Bounds on BH₃⁶⁺ (60° rhombus, R = 1.25 bohr) carried over from other molecules

Two electrons move in the continuum around fixed nuclei: H(1), B, H(2) and H(3) go round a rhombus of side R, whose angle at H(1) is 60°, where R = 1.25. In atomic units Ĥ = h₁ + h₂ + 1/r₁₂, with h = −∇²/2 − 1/r_H(1) − 5/r_B − 1/r_H(2) − 1/r_H(3). Energies omit the nuclear repulsion, 2·1/1.25 + 3·5/1.25 + 1/2.165 ≈ 14.062. The point group is C2v, with H(1) at (0, 1.08, −0.31), B at (0, 0, 0.31), H(2) at (0, −1.08, −0.31) and H(3) at (0, 0, −0.94). How well do certified results for other charges and sizes bound the energy E of its lowest singlet and triplet, with no new integral?

Bounds are rounded outwards (lower ones down, upper ones up), with L/κ and its weighted sum rounded down and the cost of missing charge up. Percentages come from the printed numbers.

Let another molecule have the certified lower bound L, and fit on some of these centres when enlarged κ times. Scaling gives κT − ΣZ/r + 1/r₁₂ ≥ L/κ with its charges Z, where T is the kinetic energy. Averaging over equivalent placings shares those charges out. From a library of solved molecules of comparable charge and size, a linear program picks some, with weights w that use no more repulsion than Ĥ has (Σw ≤ 1), and leave a share t = 1 − Σwκ ≥ 0 of T. If charges totalling z are missing once w is rounded down, they and tT are bounded like a hydrogenic atom, which costs z²/t for singlets and 5z²/(8t) for triplets. Then E is at least Σ wL/κ less that cost. Each row names a molecule, its charges and the centres that it is put on, and κ is the first two centres' distance here over that in the molecule (rounded up if irrational). The linear program is run with molecules of up to two, three and then four centres, and a run is left out if it closes under a tenth of the remaining gap to the direct upper bound below.

singlets of diatomics | L | κ | Z at H(1) | Z at B | Z at H(3) | L/κ | w
LiHe³⁺ (3, 2) on B, H(1) | −8.896 | 1.25/2.5 = 0.5 | 1 | 3 | 0 | −17.792 | 0.1
BeLi⁵⁺ (4, 3) on B, H(1) | −18.705 | 1.25/1.25 = 1 | 1.5 | 4 | 0 | −18.705 | 0.2
BHe⁵⁺ (5, 2) on B, H(1) | −25.252 | 1.25/1.25 = 1 | 1 | 5 | 0 | −25.252 | 0.5
NC¹¹⁺ (7, 6) on B, H(1) | −56.939 | 1.25/1 = 1.25 | 3 | 7 | 0 | −45.552 | 1/30
NC¹¹⁺ (7, 6) on B, H(3) | −56.939 | 1.25/1 = 1.25 | 0 | 7 | 6 | −45.552 | 1/6
weighted sum |  | 1 | 1 | 5 | 1 | −27.2566 | 1

No charge is missing, so E ≥ −27.2566.

singlets of up to three centres | L | κ | Z at H(1) | Z at B | Z at H(3) | L/κ | w
BeHe₂⁶⁺ (2, 4, 2) on H(1), B, H(2) | −19.019 | 1.25/1.5 = 5/6 | 2 | 4 | 0 | −22.823 | 0.325
BHe⁵⁺ (5, 2) on B, H(1) | −25.252 | 1.25/1.25 = 1 | 1 | 5 | 0 | −25.252 | 0.087
BHe⁵⁺ (5, 2) on B, H(3) | −25.252 | 1.25/1.25 = 1 | 0 | 5 | 2 | −25.252 | 0.5
NC¹¹⁺ (7, 6) on B, H(1) | −56.939 | 1.25/1 = 1.25 | 3 | 7 | 0 | −45.552 | 0.087
weighted sum |  | 11599/12000 | 0.998 | 4.844 | 1 | −26.2035 | 0.999

With z = 2·0.002 + 0.156 and t = 401/12000, E ≥ −26.2035 − 0.7661 = −26.9696. From above, the library's best singlet trial function for this shape, that of BeH₃⁵⁺ (1, 4, 1, 1) on H(1), B, H(2), H(3), with κ = 1, has T ≤ 13.547, 1/r₁₂ ≤ 2.175 and Σ1/r ≥ 1.624 at H(1)/H(2), 7.330 at B and 1.649 at H(3), so E ≤ 13.547 + (2.175 − 2·1.624 − 5·7.330 − 1.649) ≤ −25.825.

triplets of diatomics | L | κ | Z at H(1) | Z at B | Z at H(3) | L/κ | w
BeLi⁵⁺ (4, 3) on B, H(3) | −17.246 | 1.25/1.25 = 1 | 0 | 4 | 3 | −17.246 | 1/3
BHe⁵⁺ (5, 2) on B, H(1) | −19.284 | 1.25/1.25 = 1 | 1 | 5 | 0 | −19.284 | 1/3
CBe⁸⁺ (6, 4) on B, H(1) | −33.279 | 1.25/1.25 = 1 | 2 | 6 | 0 | −33.279 | 1/3
weighted sum |  | 1 | 1 | 5 | 1 | −23.2697 | 1

No charge is missing, so E ≥ −23.2697.

triplets of up to three centres | L | κ | Z at H(1) | Z at B | Z at H(3) | L/κ | w
BeHe₂⁶⁺ (2, 4, 2) on H(1), B, H(2) | −15.496 | 1.25/1.5 = 5/6 | 2 | 4 | 0 | −18.596 | 0.25
LiH₂³⁺ (3, 1, 1) on B, H(1), H(3) | −7.147 | 1.25/2.5 = 0.5 | 0.5 | 3 | 1 | −14.294 | 1/18
BeHe₂⁶⁺ (4, 2, 2) on B, H(1), H(3) | −16.367 | 1.25/1.5 = 5/6 | 1 | 4 | 2 | −19.641 | 1/12
BHe₂⁷⁺ (5, 2, 2) on B, H(1), H(3) | −21.718 | 1.25/1.5 = 5/6 | 1 | 5 | 2 | −26.062 | 1/6
CH₂⁶⁺ (6, 1, 1) on B, H(1), H(3) | −26.119 | 1.25/1 = 1.25 | 0.5 | 6 | 1 | −20.896 | 4/9
weighted sum |  | 1 | 1 | 5 | 1 | −20.7107 | 1

No charge is missing, so E ≥ −20.7107. From above, the library's best triplet trial function for this shape, that of BeH₃⁵⁺ (1, 4, 1, 1) on H(1), B, H(2), H(3), with κ = 1, has T ≤ 10.378, 1/r₁₂ ≤ 0.858 and Σ1/r ≥ 1.731 at H(1)/H(2), 5.019 at B and 2.242 at H(3), so E ≤ 10.378 + (0.858 − 2·1.731 − 5·5.019 − 2.242) ≤ −19.563.

Solving this system directly shows the losses. In brackets is each bound's distance from the direct upper bound, relative to the ionization energy (the ion's ground energy, from a separate trial function, less this level's upper bound: −14.906 + 26.848 = 11.942 for ¹A₁, −14.906 + 20.119 = 5.213 for ³A₁):

spin | direct enclosure | direct, without electron repulsion | carried lower bounds | carried upper bound
singlet | [−26.8483985, −26.8483746] | −29.816 (25%) | −27.2566 (3.4%), −26.9696 (1.0%) | −25.825 (8.6%)
triplet | [−20.119735, −20.119313] | −21.138 (20%) | −23.2697 (60%), −20.7107 (11%) | −19.563 (11%)

The carried bounds alone put the triplet at least 5.1143 above the singlet.